Ten bosons on Haldane's sphere at 2l = 12 with V₀ repulsion

N = 10 bosons share the 13 orbitals of one Landau level on a sphere, a finite shell with l = 6. That is the value 2l = (3/2) N − 3 of Jain's ν = 2/3 state. With n_m the number of pairs of angular momentum 2l − m (m even), and Haldane's pseudopotentials V_m as coefficients,
H = n₀.
Bound the ground-state energy E.

Bounds are rounded outwards (lower ones down, upper ones up), and the certificate's constant down. Gaps come from the printed numbers.

The 7 numbers n_m ≥ 0 sum to 45. Spread evenly over the pair states they give 12.36, the mean energy of all 646,646 states. The occupations 2000050000030 of the L_z orbitals give E ≤ 6.53. An unrestricted condensate (70 ms) gives E ≤ 7.77. The best vector in 16,660 occupation states (0.7 s) gives E ≤ 3.07. Gaps to the best upper bound are given as shares of the 9.29 gained below that mean.

Minimizing ⟨H⟩ over mean n_m, under conditions that every state obeys, bounds E from below. The rank-k density multipole has the square G_k = 10 + 2 Σ R_k(m) n_m ≥ 0, where the 6j symbol in R_k(m) = 13(−1)^m{6 6 12−m; 6 6 k} makes it a polynomial in x = (12 − m)(13 − m)/84 − 1: R₁ = x, R₂ = (84 x² + x − 28)/55.
The G_k with k ≤ 2 leave the bound at the trivial 0.
With G₁, …, G₃ alone, the minimum 0.93 has n₀ ≈ 0.930, n₂ ≈ 23.72, n₆ ≈ 9.02 and n₈ = 385/34, where R₃ ≈ 0.393, −0.429, 0.455, 0.062 and G₁ = G₂ = G₃ = 0. Dually, with rounded multipliers, every V_m ≥ 0.1625 + 0.4735 R₁ + 0.4923 R₂ + 0.3109 R₃, and Σ R_k n_m ≥ −5, so E ≥ 45·0.1625 − 5·1.2767 ≥ 0.92.
With G₁, …, G₄ alone, the minimum 1.11 has n₀ ≈ 1.1198, n₂ ≈ 23.04, n₆ ≈ 11.97, n₈ = 126/17 and n₁₂ = 19/13, where R₄ ≈ 0.208, −0.034, −0.267, −0.367, 1.000 and G₁ = G₂ = G₃ = G₄ = 0. Dually, again with rounded multipliers, every V_m ≥ 0.1724 + 0.4436 R₁ + 0.4909 R₂ + 0.3070 R₃ + 0.0871 R₄, so E ≥ 45·0.1724 − 5·1.3286 ≥ 1.11.
Each row gives the bound, and the multipole that its minimum violates most, both from unrounded n_m.
conditions | E ≥ | gap | worst multipole | time
G_k, k ≤ 2 | 0.00 | 33% | G₃ = −22 | <1 ms
G_k, k ≤ 3 | 0.93 | 23% | G₄ = −4.3 | <1 ms
G_k, k ≤ 4 | 1.11 | 21% | all ≥ 0 | <1 ms

A rounded certificate for the full linear program subtracts
0.222 G₁ + 0.245 G₂ + 0.153 G₃ + 0.044 G₄
from H, leaving the constant −6.6400 and pair energies ≥ 0.1716. So E ≥ 45·0.1716 − 6.6400 ≥ 1.08. The best trial state's excess of 1.99 over that sits, by unrounded values, in G₃ (42%), G₂ (25%), G₄ (20%) and n₄ (11%), with the other 2% in smaller terms. The unrounded certificate, which isn't printed, proves the stronger 1.11.

In all, 1.11 ≤ E ≤ 3.07, with the lower bound from the unrounded certificate.

The mean n_m at each optimum, and the structure factor from all the unrounded n_m (uncertified):
m | x | spread evenly | linear program | best trial
0 | 0.86 | 12.36 | 1.12 | 3.06
2 | 0.31 | 10.38 | 23.04 | 17.25
4 | −0.14 | 8.41 | 0 | 5.86
6 | −0.50 | 6.43 | 11.97 | 10.94
8 | −0.76 | 4.45 | 7.41 | 4.47
10 | −0.93 | 2.47 | 0 | 2.43
12 | −1.00 | 0.49 | 1.46 | 0.99
G_k/10 for k = 1, …, 12, linear program: 0, 0, 0, 0, 2.51, 3.67, 1.70, 1.59, 0.76, 2.26, 1.92, 1.68.
Best trial: 0.00, 0.20, 0.54, 0.89, 1.77, 2.74, 1.79, 1.42, 1.58, 2.06, 1.72, 1.77.

With the same H and other fluxes:
2l | E ≥ | E ≤
10 | 2.76 | 4.80
11 | 1.84 | 4.09
12 | 1.11 | 3.07
13 | 0.52 | 2.71
The cusp E(11) + E(13) − 2E(12) lies between −3.78 and 4.58, which leaves its sign open.